9 + 2 unequal charges on the sphere S³ with the inverse-cube repulsion 1/r³

11 classical particles lie on the unit sphere in ℝ⁴: 9 of kind A with charge q = 1 and 2 of kind B with charge q = 2. A pair at chord distance r has the energy qq′ times 1/r³. Enclose the lowest total energy E₀.

Bounds are rounded outwards (lower ones down, upper ones up). Unless stated otherwise, gaps come from the printed bounds.

With t = x·y = 1 − r²/2, two unit charges have f(t) = 1/(2 − 2t)^(3/2). The zonal polynomials of S³ are P₁ = t, P₂ = (4t² − 1)/3, P₃ = 2t³ − t, P₄ = (16t⁴ − 12t² + 1)/5, … By the addition theorem, Σ_ij z_i z_j P_k(t_ij) ≥ 0 for any weights z.

First take z = q. Then any h = Σ c_k P_k ≤ f with c₁, c₂, … ≥ 0 gives E₀ ≥ [169c₀ − 17h(1)]/2, as Σq = 13 and Σq² = 17. That is the Delsarte–Yudin problem for M = 169/17 ≈ 9.941 equal particles. If their low multipoles vanished, a particle's partners would have Σ t^j = M⟨t^j⟩ − 1, with the uniform average ⟨t^j⟩, that is −1, 1.4853, −1, 0.2426, … The best h of degree m touches f at the nodes t of their Gauss or Radau rule, with weights w, and proves 8.5 Σ w f. The table uses the unrounded t and w.
m | t (w) | f(t) | lower bound
1 | −0.112 (8.94) | 0.3016 | 22.91
2 | −1 (1.46), 0.061 (7.48) | 0.1250, 0.3886 | 26.27
3 | −0.740 (2.51), 0.133 (6.44) | 0.1541, 0.4378 | 27.226

A single h touches f at the same t for all pairs, whatever their charges. Instead give pairs of the kinds a and b their own h_ab = c_ab + Σ G_k[a, b] P_k ≤ f. If the matrices G_k are positive semidefinite, each multipole term T_k = ½ Σ_ij q_i q_j G_k[a_i, a_j] P_k(t_ij) is nonnegative, and E is a constant plus Σ_pairs qq′(f − h_ab) + Σ T_k. A certificate of degree 3, checked in interval arithmetic, is
h_AA = 0.5437 + 0.8378 P₁ + 0.6208 P₂ + 0.2454 P₃
h_AB = 0.49421 + 0.6746 P₁ + 0.4235 P₂ + 0.1281 P₃
h_BB = 0.44541 + 0.5432 P₁ + 0.289 P₂ + 0.0669 P₃
The G_k pass an exact positivity test, with determinants 7.8×10⁻⁶, 5.9×10⁻⁵, 7.7×10⁻⁶. The constant is qq′c_ab for each pair, less ½q² Σ_k G_k[a, a] for each particle:
E₀ ≥ 36 × 0.5437 + 36 × 0.49421 + 4 × 0.44541 − 4.5 × 1.704 − 4 × 0.8991 = 27.882.

Semidefinite programs give the best certificates. The middle columns are the dual optimum's nearest shell with at least 0.05 partners, as t (partners), and are uncertified.
degree | A around A | A around B | B around B | lower bound | seconds
1 | −0.065 (8) | −0.144 (9) | −0.228 (1) | 23.02 | 0.05
2 | 0.135 (6.17) | 0.009 (8.92) | −1 (1) | 26.55 | 0.1
3 | 0.257 (4.79) | 0.055 (8.15) | −0.886 (1) | 27.883 | 0.1
4 | 0.257 (4.79) | 0.055 (8.15) | −0.886 (1) | 27.883 | 0.1
7 | 0.257 (4.79) | 0.055 (8.15) | −0.886 (1) | 27.883 | 0.2
14 | 0.257 (4.79) | 0.055 (8.15) | −0.886 (1) | 27.883 | 0.4

The best of 800 numerical descents has its nearest pairs in these ranges (up to four in a row).
pairs | t (partners) | energy of all such pairs
A around A | 0.35 (2.67), 0.25 (1.33), 0.003 (0.67), −0.5 (0.67) | 14.934
A around B | 0 (9) | 12.728
B around B | −1 (1) | 0.500
So 27.883 ≤ E₀ ≤ 28.162. Relative to the upper bound, the gap is 3.3% with a single h of degree 3, and with matrices 18% at degree 1, 5.7% at 2, 0.99% at 3, 0.99% at 4, 0.99% at 7 and 0.99% at 14.

From unrounded values, the last gap comes from f − h on AA pairs (68%), T₃ (17%), T₂ (8%), f − h on AB pairs (6%) and other terms, each no larger (1% in all). In the degree-14 certificate, the top eigenvectors of G₁, G₂, …, times the charges, weight a B 1.61, 1.36, 1.04 times as much as an A, against the charge ratio 2.